A particle in a polyomino of 17 squares

· · A B C ·
· D E F G ·
H I J K L M
N O P · · ·
· Q · · · ·

A to Q are unit squares. Bound the lowest eigenvalue λ of the continuum −∇² in the lettered region, with ψ = 0 on its walls. How much does λ rise when one square is removed?

Bounds, including those on each rise, are rounded outwards (lower ones down, upper ones up). Gaps and rises come from the printed bounds.

Enlarging the region lowers λ, so the enclosing 6×5 box gives λ ≥ π²(1/36 + 1/25) ≥ 0.6689. Rounding it into a disc of the same area 17 also lowers it (Faber–Krahn), so λ ≥ 2.4048²π/17 ≥ 1.068. Along a wall-to-wall chord of length ℓ, the kinetic energy is at least π²/ℓ² per unit probability. Summed over the axis-parallel chords through a point, 1/ℓ² is 1/36 + 1/16 = 13/144 in I and J; 1/16 + 1/16 = 1/8 in D and E; 1/36 + 1/9 = 5/36 in K and L; 1/16 + 1/9 = 25/144 in A, F, G, O and P; 1/9 + 1/9 = 2/9 in B and C; 1/36 + 1/4 = 5/18 in H; and no less in M, N and Q. So λ ≥ 13π²/144 ≥ 0.8910.

The inscribed 3×3 rectangle ABCEFGJKL gives λ ≤ 2π²/9 ≤ 2.194. A better trial state mixes the normalized ground states of four rectangles, each extended by zero: u₁ on ABCEFGJKL (3×3, level 2.194), u₂ on DEFGIJKL (4×2, level 3.085), u₃ on DEIJOP (2×3, level 3.565) and u₄ on HIJNOP (3×2, level 3.565). Where they overlap, (∫uᵢuⱼ, ∫∇uᵢ·∇uⱼ) is (0.722, 1.24) for u₁u₂; (0.113, −0.384) for u₁u₃; (0.0203, −0.161) for u₁u₄; (0.486, 0.834) for u₂u₃; (0.140, −0.385) for u₂u₄; (0.656, 1.44) for u₃u₄. These are rounded to the safe side, and ψ = 5u₁ + u₂ + 2u₃ + u₄ has ∫ψ² ≥ 45.531 and ∫|∇ψ|² ≤ 87.196, so λ ≤ 1.916.

Hersch's method gives each shared edge its own number p, and adds p∫ψ² over that edge to the energy on one side and −p∫ψ² on the other, which changes nothing in total. Each square then separates into intervals with these Robin coefficients at their ends (∞ at walls), and λ is at least the lowest square's level. The table gives each interval's two coefficients and its ground state, with rounded constants and coordinates measured within the square, and adds up the exact levels, each rounded down.

square | x ends: ground state | y ends: ground state | level ≥
A | (∞, −0.1): sin(1.50x) | (−1.2, ∞): sinh(0.790(1−y)) | 2.263 − 0.625 = 1.638
B | (0.1, 0.7): cos(0.825x − 0.12) | (−0.7, ∞): sin(0.921(1−y)) | 0.679 + 0.847 = 1.526
C | (−0.7, ∞): sin(0.921(1−x)) | (−0.7, ∞): sin(0.921(1−y)) | 0.847 + 0.847 = 1.694
D | (∞, −0.9): sin(0.542x) | (−0.5, ∞): sin(1.17(1−y)) | 0.294 + 1.358 = 1.652
E | (0.9, 0): cos(0.827(1−x)) | (0, 1.2): cos(0.918y) | 0.684 + 0.842 = 1.526
F | (0, 0.8): cos(0.791x) | (0.3, 0.7): cos(0.945y − 0.31) | 0.625 + 0.892 = 1.517
G | (−0.8, ∞): sin(0.759(1−x)) | (0.4, 0.7): cos(0.995y − 0.38) | 0.576 + 0.990 = 1.566
H | (∞, −1.5): sinh(1.29x) | (0.4, ∞): sin(1.79(1−y)) | −1.659 + 3.206 = 1.547
I | (1.5, −0.2): sin(0.829x + 0.50) | (0.4, 0.5): cos(0.914y − 0.41) | 0.687 + 0.834 = 1.521
J | (0.2, 0.6): cos(0.848x − 0.23) | (1.2, 0): cos(0.918(1−y)) | 0.718 + 0.842 = 1.560
K | (−0.6, 0.7): sinh(0.557(1−x) + 1.1) | (∞, −0.3): sin(1.35y) | −0.310 + 1.829 = 1.519
L | (−0.7, 2.9): sin(0.313(1−x) + 0.11) | (∞, −0.4): sin(1.26y) | 0.097 + 1.598 = 1.695
M | (−2.9, ∞): sinh(2.88(1−x)) | (∞, ∞): sin(πy) | −8.306 + 9.869 = 1.563
N | (∞, −1): x | (∞, −0.4): sin(1.26y) | 1.598
O | (1, 0.1): cos(0.929x − 0.82) | (2.9, −0.4): sin(0.845y + 0.28) | 0.863 + 0.714 = 1.577
P | (−0.1, ∞): sin(1.50(1−x)) | (∞, −1.2): sinh(0.790y) | 2.263 − 0.625 = 1.638
Q | (∞, ∞): sin(πx) | (∞, −2.9): sinh(2.88y) | 9.869 − 8.306 = 1.563

Hence λ ≥ 1.517, set by F. Subdividing tightens this. Each row below uses the optimal p on its grid for the lower bound, and Rayleigh–Ritz with piecewise biquadratic functions for the upper one. Graded parts grow as 1:3:5:… from both ends.

parts per side | numbers p | functions | lower | upper | gap/upper | time
1 | 23 | 47 | 1.551 | 1.730 | 10% | 9 ms
2 equal | 114 | 229 | 1.629 | 1.715 | 5.0% | 30 ms
4 equal | 500 | 1001 | 1.670 | 1.709 | 2.3% | 60 ms
8 equal | 2088 | 4177 | 1.689 | 1.706 | 1.0% | 0.2 s
8 graded | 2088 | 4177 | 1.6952 | 1.7046 | 0.55% | 0.2 s
16 graded | 8528 | 17057 | 1.7016 | 1.7043 | 0.16% | 1.1 s

The certificate's 1.517 closes 71% of the gap between Faber–Krahn's 1.068 and the upper bound 1.7043.

Removing a square can only raise λ. The same method encloses the new level, here for seven of the squares, favouring the well-occupied ones, beside the (uncertified) probability that each held before. Rises are measured from [1.7016, 1.7043].

removed | probability | lower | upper | rise
A | 2.8% | 2.047 | 2.054 | 20% to 21%
B | 5.5% | 2.075 | 2.083 | 21% to 23%
E | 18% | 2.971 | 2.982 | 74% to 76%
F | 21% | 2.435 | 2.444 | 42% to 44%
I | 9.0% | 2.064 | 2.068 | 21% to 22%
J | 16% | 2.661 | 2.667 | 56% to 57%
O, which cuts off Q | 3.4% | 1.865 | 1.869 | 9.4% to 9.9%